The hyperfine ground state of a trapped electron with 88 nuclei

A spin 1/2, S₁, has H = Σ A S₁·I (model values, MHz) with 6 × ¹⁹F (I = 1/2, A = 60), 6 × ³⁵Cl (I = 3/2, A = 24), 8 × ²³Na (I = 3/2, A = 15), 8 × ³⁵Cl (I = 3/2, A = 6), 12 × ³⁵Cl (I = 3/2, A = 4), 24 × ¹⁹F (I = 1/2, A = 3) and 24 × ³⁵Cl (I = 3/2, A = 1). Bound the lowest energy E₀.

Bounds are rounded outwards (lower ones down, upper ones up), term by term in the sums for δ. Errors come from the printed bounds.

E₀ is at least the sum of the minima of H's parts, and for spins a ≤ b a dot product lies between −a(b+1) and ab. Nucleus by nucleus, E₀ ≥ −6×60×(1/2)×(1/2 + 1) − 6×24×(1/2)×(3/2 + 1) − 8×15×(1/2)×(3/2 + 1) − 8×6×(1/2)×(3/2 + 1) − 12×4×(1/2)×(3/2 + 1) − 24×3×(1/2)×(1/2 + 1) − 24×1×(1/2)×(3/2 + 1) = −804.

Call the groups' total spins S₂ to S₈. A star of bonds has no sign problem, so by Perron–Frobenius the ground state has each at its largest size, K = 6×1/2 = 3 for S₂, 6×3/2 = 9 for S₃, 8×3/2 = 12 for S₄, 8×3/2 = 12 for S₅, 12×3/2 = 18 for S₆, 24×1/2 = 12 for S₇ and 24×3/2 = 36 for S₈. Lieb–Mattis gives its total spin, S = |3 + 9 + 12 + 12 + 18 + 12 + 36 − 1/2| = 203/2. The collinear state gives E₀ ≤ −(1/2)×(60×3 + 24×9 + 15×12 + 6×12 + 4×18 + 3×12 + 1×36) = −396, and group by group E₀ ≥ −60×(1/2)×(3 + 1) − 24×(1/2)×(9 + 1) − 15×(1/2)×(12 + 1) − 6×(1/2)×(12 + 1) − 4×(1/2)×(18 + 1) − 3×(1/2)×(12 + 1) − 1×(1/2)×(36 + 1) = −452.5.

Slice the couplings into nested layers, each with one coupling to a sum of spins S(…):
  36 S₁·S₂ ≥ −36×(1/2)×(3 + 1) = −72
  9 S₁·S(2,3) ≥ −9×(1/2)×(12 + 1) = −58.5
  9 S₁·S(2,3,4) ≥ −9×(1/2)×(24 + 1) = −112.5
  2 S₁·S(2,3,4,5) ≥ −2×(1/2)×(36 + 1) = −37
  S₁·S(2…6) ≥ −1×(1/2)×(54 + 1) = −27.5
  2 S₁·S(2…7) ≥ −2×(1/2)×(66 + 1) = −67
  S₁·S(2…8) ≥ −1×(1/2)×(102 + 1) = −51.5
So E₀ ≥ −426.

For spin 1/2 and A > 0 the ground state has every group up and the central spin down, mixed with single flip-flops. Its energy is −ΣAK/2 − δ, where the secular equation reads δ = Σ A²K/(2ΣAK + 2δ − A). Here 2ΣAK = 1584 and A²K = 60²×3 = 10800, 24²×9 = 5184, 15²×12 = 2700, 6²×12 = 432, 4²×18 = 288, 3²×12 = 108, 1²×36 = 36. The right side falls with δ, so upper and lower bounds alternate, starting from half the largest A:
  δ ≤ 30 gives δ ≥ 10800/1584 + 5184/1620 + 2700/1629 + 432/1638 + 288/1640 + 108/1641 + 36/1643 ≥ 6.81 + 3.2 + 1.65 + 0.26 + 0.17 + 0.06 + 0.02 = 12.17
  δ ≥ 12.17 gives δ ≤ 10800/1548.34 + 5184/1584.34 + 2700/1593.34 + 432/1602.34 + 288/1604.34 + 108/1605.34 + 36/1607.34 ≤ 6.98 + 3.28 + 1.7 + 0.27 + 0.18 + 0.07 + 0.03 = 12.51
  δ ≤ 12.51 gives δ ≥ 10800/1549.02 + 5184/1585.02 + 2700/1594.02 + 432/1603.02 + 288/1605.02 + 108/1606.02 + 36/1608.02 ≥ 6.972 + 3.27 + 1.693 + 0.269 + 0.179 + 0.067 + 0.022 = 12.472
  δ ≥ 12.472 gives δ ≤ 10800/1548.944 + 5184/1584.944 + 2700/1593.944 + 432/1602.944 + 288/1604.944 + 108/1605.944 + 36/1607.944 ≤ 6.973 + 3.271 + 1.694 + 0.27 + 0.18 + 0.068 + 0.023 = 12.479
So E₀ ≥ −(1584/4 + 12.479) = −408.479, and E₀ ≤ −408.472.

From above, couple spins of sizes a and b to c (a ⊗ b → c), step by step. In a coupled state Sᵢ acts as gᵢS(X) (projection theorem), with g = 1 at first. Joining X to Y adds the energy G times the product S(X)·S(Y), where G = Σ A gᵢgⱼ over the bonds between them:
  Align S(2,3,4) to 24: g = 1/8 for spin 3, 3/8 for spin 9 and 1/2 for spin 12.
  Align S(5,6,7,8) to 78: g = 2/13 for spin 12, 3/13 for spin 18 and 6/13 for spin 36.
  S₁ with S(2,3,4), 1/2 ⊗ 24 → 47/2: product (575.75 − 0.75 − 600)/2 = −12.5, G = 60×(1/8) + 24×(3/8) + 15×(1/2) = 24, energy −300; g scales by (0.75 − 12.5)/575.75 = −1/49 and 50/49.
  S(1,2,3,4) with S(5,6,7,8), 47/2 ⊗ 78 → 203/2: product (10403.75 − 575.75 − 6162)/2 = 1833, G = 6×(−1/49)×(2/13) + 4×(−1/49)×(3/13) + 3×(−1/49)×(2/13) + 1×(−1/49)×(6/13) = −36/637, energy −5076/49.
So E₀ ≤ −300 − 5076/49 = −19776/49, with S = 203/2.

Diagonalizing 8 states certifies −408.4758 ≤ E₀ ≤ −408.4757 MHz. Measured from the upper end, and relative to the 12.4757 that it gains below the collinear state, the errors are 3170% for nuclei, 353% for groups, 140% for layers, 0.026% for δ's lower bound on E₀ and 39% for the coupled state. At total Sᶻ = 203/2, ⟨Sᶻ⟩ ≈ −0.484 for S₁, 2.991 for S₂, 8.996 for S₃, 11.998 for S₄, 12.000 for S₅, 18.000 for S₆, 12.000 for S₇ and 36.000 for S₈, which add up to it apart from rounding.